Contact wells on a line

(a) A particle on the line has H = −d²/dx² − Σgᵢδ(x − xᵢ) (ħ²/2m = 1), with g = (1/2, 1, 3/2, 1, 1/2) at the points 0, 1, 3, 4, 5. Enclose the lowest energy E₀.
(b) As in (a), with g = (1/2, 1, 2, 1, 1/2).
(c) As in (a), with g = (1/2, 1, 3, 1, 1/2).

Bounds are rounded outwards (lower ones down, upper ones up). Gaps and percentages come from the rounded numbers as printed.

(a) At fixed values v on the wells, the least ∫(ψ′² + κ²ψ²) is κv·Mv. A stretch of length L adds coth κL to M's diagonal at both ends and −1/sinh κL between them, and a half-line adds 1. So E₀ ≥ −κ² exactly when κM − diag g ≥ 0, and as no off-diagonal entry is positive it is enough that κ(Mv)ᵢ ≥ gᵢvᵢ for one positive v. Rational e^κ makes M rational.

κ = ln(7/2) gives (coth, 1/sinh) = (53/45, 28/45) for L = 1 and (2417/2385, 392/2385) for L = 2. With v = (1, 1, 1, 1, 1),
  (14/9) ln(7/2) ≥ 1/2, as (Mv)₁ = 98/45 − 28/45 = 14/9
  (670/477) ln(7/2) ≥ 1, as (Mv)₂ = −28/45 + 1742/795 − 392/2385 = 670/477
  (670/477) ln(7/2) ≥ 3/2, as (Mv)₃ = −392/2385 + 1742/795 − 28/45 = 670/477
  (10/9) ln(7/2) ≥ 1, as (Mv)₄ = −28/45 + 106/45 − 28/45 = 10/9
  (14/9) ln(7/2) ≥ 1/2, as (Mv)₅ = −28/45 + 98/45 = 14/9
so E₀ ≥ −ln²(7/2) > −1.570.

κ = ln(8/3) gives (coth, 1/sinh) = (73/55, 48/55) for L = 1 and (4177/4015, 1152/4015) for L = 2. With v = (1, 2, 5, 4, 2),
  (32/55) ln(8/3) ≥ 1/2, as (Mv)₁ = 128/55 − 96/55 = 32/55
  (9748/4015) ln(8/3) ≥ 2, as (Mv)₂ = −48/55 + 19012/4015 − 1152/803 = 9748/4015
  (6242/803) ln(8/3) ≥ 15/2, as (Mv)₃ = −2304/4015 + 9506/803 − 192/55 = 6242/803
  (248/55) ln(8/3) ≥ 4, as (Mv)₄ = −48/11 + 584/55 − 96/55 = 248/55
  (64/55) ln(8/3) ≥ 1, as (Mv)₅ = −192/55 + 256/55 = 64/55
so E₀ ≥ −ln²(8/3) > −0.963.

κ = ln(5/2) gives (coth, 1/sinh) = (29/21, 20/21) for L = 1 and (641/609, 200/609) for L = 2. Then v = (1, 1, 3, 2, 1) has Mv = (10/7, 302/609, 3086/609, 12/7, 10/21), and κv·Mv = (10/7 + 302/609 + 3086/203 + 24/7 + 10/21) ln(5/2) < 1/2 + 1 + 27/2 + 4 + 1/2 = Σgv². So E₀ ≤ −ln²(5/2) < −0.839.

So −0.963 ≤ E₀ ≤ −0.839, a gap of 14% of |E₀|. Numerically (uncertified) E₀ ≈ −0.8901. On the same scale the lower bounds −1.570 and −0.963 miss it by 76% and 8.2%, and the upper by 5.7%.

(b) κ = ln 4 gives (coth, 1/sinh) = (17/15, 8/15) for L = 1 and (257/255, 32/255) for L = 2. With v = (1, 1, 1, 1, 1),
  (8/5) ln 4 ≥ 1/2, as (Mv)₁ = 32/15 − 8/15 = 8/5
  (126/85) ln 4 ≥ 1, as (Mv)₂ = −8/15 + 182/85 − 32/255 = 126/85
  (126/85) ln 4 ≥ 2, as (Mv)₃ = −32/255 + 182/85 − 8/15 = 126/85
  (6/5) ln 4 ≥ 1, as (Mv)₄ = −8/15 + 34/15 − 8/15 = 6/5
  (8/5) ln 4 ≥ 1/2, as (Mv)₅ = −8/15 + 32/15 = 8/5
so E₀ ≥ −ln²4 > −1.922.

κ = ln(10/3) gives (coth, 1/sinh) = (109/91, 60/91) for L = 1 and (10081/9919, 1800/9919) for L = 2. With v = (1, 1, 3, 2, 1),
  (20/13) ln(10/3) ≥ 1/2, as (Mv)₁ = 200/91 − 60/91 = 20/13
  (10022/9919) ln(10/3) ≥ 1, as (Mv)₂ = −60/91 + 21962/9919 − 5400/9919 = 10022/9919
  (51006/9919) ln(10/3) ≥ 6, as (Mv)₃ = −1800/9919 + 65886/9919 − 120/91 = 51006/9919
  (28/13) ln(10/3) ≥ 2, as (Mv)₄ = −180/91 + 436/91 − 60/91 = 28/13
  (80/91) ln(10/3) ≥ 1/2, as (Mv)₅ = −120/91 + 200/91 = 80/91
so E₀ ≥ −ln²(10/3) > −1.450.

κ = ln 3 gives (coth, 1/sinh) = (5/4, 3/4) for L = 1 and (41/40, 9/40) for L = 2. Then v = (0, 1, 4, 2, 1) has Mv = (−3/4, 11/8, 59/8, 5/4, 3/4), and κv·Mv = (11/8 + 59/2 + 5/2 + 3/4) ln 3 < 1 + 32 + 4 + 1/2 = Σgv². So E₀ ≤ −ln²3 < −1.206.

So −1.450 ≤ E₀ ≤ −1.206, a gap of 20% of |E₀|. Numerically (uncertified) E₀ ≈ −1.2380. On the same scale the lower bounds −1.922 and −1.450 miss it by 55% and 17%, and the upper by 2.6%.

(c) κ = ln 7 gives (coth, 1/sinh) = (25/24, 7/24) for L = 1 and (1201/1200, 49/1200) for L = 2. With v = (1, 1, 1, 1, 1),
  (7/4) ln 7 ≥ 1/2, as (Mv)₁ = 49/24 − 7/24 = 7/4
  (171/100) ln 7 ≥ 1, as (Mv)₂ = −7/24 + 817/400 − 49/1200 = 171/100
  (171/100) ln 7 ≥ 3, as (Mv)₃ = −49/1200 + 817/400 − 7/24 = 171/100
  (3/2) ln 7 ≥ 1, as (Mv)₄ = −7/24 + 25/12 − 7/24 = 3/2
  (7/4) ln 7 ≥ 1/2, as (Mv)₅ = −7/24 + 49/24 = 7/4
so E₀ ≥ −ln²7 > −3.79.

κ = ln 5 gives (coth, 1/sinh) = (13/12, 5/12) for L = 1 and (313/312, 25/312) for L = 2. With v = (1, 1, 5, 2, 1),
  (5/3) ln 5 ≥ 1/2, as (Mv)₁ = 25/12 − 5/12 = 5/3
  (33/26) ln 5 ≥ 1, as (Mv)₂ = −5/12 + 217/104 − 125/312 = 33/26
  (495/52) ln 5 ≥ 15, as (Mv)₃ = −25/312 + 1085/104 − 5/6 = 495/52
  (11/6) ln 5 ≥ 2, as (Mv)₄ = −25/12 + 13/3 − 5/12 = 11/6
  (5/4) ln 5 ≥ 1/2, as (Mv)₅ = −5/6 + 25/12 = 5/4
so E₀ ≥ −ln²5 > −2.60.

κ = ln(9/2) gives (coth, 1/sinh) = (85/77, 36/77) for L = 1 and (6577/6545, 648/6545) for L = 2. Then v = (0, 0, 3, 1, 0) has Mv = (0, −1944/6545, 498/85, 62/77, −36/77), and κv·Mv = (1494/85 + 62/77) ln(9/2) < 27 + 1 = Σgv². So E₀ ≤ −ln²(9/2) < −2.26.

So −2.60 ≤ E₀ ≤ −2.26, a gap of 14% of |E₀|. Numerically (uncertified) E₀ ≈ −2.361. On the same scale the lower bounds −3.79 and −2.60 miss it by 61% and 10%, and the upper by 4.3%.